Pair binding on a star with 7 arms in the repulsive Hubbard model, over a range of U

The eight sites have one orbital each, and the seven bonds are 1–2, 1–3, 1–4, 1–5, 1–6, 1–7 and 1–8. The Hamiltonian is H = −t Σ hᵢⱼ + U Σ nᵢ↑nᵢ↓, where hᵢⱼ = Σσ (c†ᵢσ cⱼσ + h.c.) hops along a bond. Here t = 1, so energies are in units of t.

E(N) is the lowest energy of this finite model with N electrons, and Δ = E(6) + E(4) − 2E(5) is negative when a pair binds. What is its sign throughout 4 ≤ U ≤ 12?

Lower bounds are rounded down, and intervals where Δ's sign is proved are rounded inwards. Percentages come from the printed intervals.

The one-electron levels are ±2.646 and 0 (six times), so five free electrons leave an open shell, with three in the six orbitals at 0. Values on a grid prove nothing in between, but each E is a minimum of functions linear in U, and so is concave. It therefore lies above the chord through any two lower bounds, between their points, and below the straight line ⟨H(U)⟩ of any one trial state, whose slope is that state's number of doubly occupied sites. The lower bounds below come from verified Cholesky factorizations (the numbers of multiplets are 784 for N = 4, 1568 for N = 5 and 3136 for N = 6; 11 s in all), and the lines from the lowest state at each point, rounded upwards.

U | E(4) ≥ | line above E(4) | E(5) ≥ | line above E(5) | E(6) ≥ | line above E(6)
4 | −4.2673 | −4.8484 + 0.1453U | −4.1147 | −4.7532 + 0.1597U | −3.9792 | −4.6669 + 0.172U
5 | −4.1375 | −4.7168 + 0.1159U | −3.9733 | −4.5977 + 0.1249U | −3.8279 | −4.4929 + 0.1331U
6 | −4.0331 | −4.5971 + 0.0941U | −3.8617 | −4.4595 + 0.0997U | −3.7095 | −4.3404 + 0.1052U
7 | −3.9477 | −4.4901 + 0.0776U | −3.7719 | −4.3386 + 0.081U | −3.6150 | −4.2087 + 0.0849U
8 | −3.8768 | −4.395 + 0.0648U | −3.6982 | −4.2333 + 0.0669U | −3.5382 | −4.0952 + 0.0697U
9 | −3.8172 | −4.3107 + 0.0549U | −3.6370 | −4.1415 + 0.0561U | −3.4745 | −3.9971 + 0.0581U
10 | −3.7664 | −4.2359 + 0.047U | −3.5853 | −4.0612 + 0.0476U | −3.4211 | −3.912 + 0.0492U
12 | −3.6848 | −4.11 + 0.0355U | −3.5032 | −3.9283 + 0.0355U | −3.3366 | −3.7725 + 0.0364U

The lines above the mean of E(4) and E(6) from U = 10 and 12 meet at U ≈ 10.922, at a height of −3.5486. The rival chord, under E(5), is at −3.5475 there and clears both ends too, so Δ < 0 on that whole interval. The points were chosen one at a time, each near the middle of a long stretch that was still open. Using every interval's chords and the lines from its two ends, they decide this much:

point added | proved | share of the range left open
4 and 12 | Δ < 0 on (4, 4.1) and (11.84, 12) | 97%
8 | Δ < 0 on (4, 4.15), (7.76, 8.48) and (11.49, 12) | 83%
6 | Δ < 0 on (4, 4.25), (5.66, 6.51), (7.39, 8.48) and (11.49, 12) | 66%
10 | Δ < 0 on (4, 4.25), (5.66, 6.51), (7.39, 8.82) and (9.09, 12) | 32%
5 | Δ < 0 on (4, 6.51), (7.39, 8.82) and (9.09, 12) | 14%
7 | Δ < 0 on (4, 8.82) and (9.09, 12) | 3.4%
9 | Δ < 0 on (4, 12) | 0%

Repulsion alone thus binds a pair here: at U = 6, two copies of the cluster gain at least 0.0183 (in units of t) by holding 4 and 6 electrons instead of 5 each.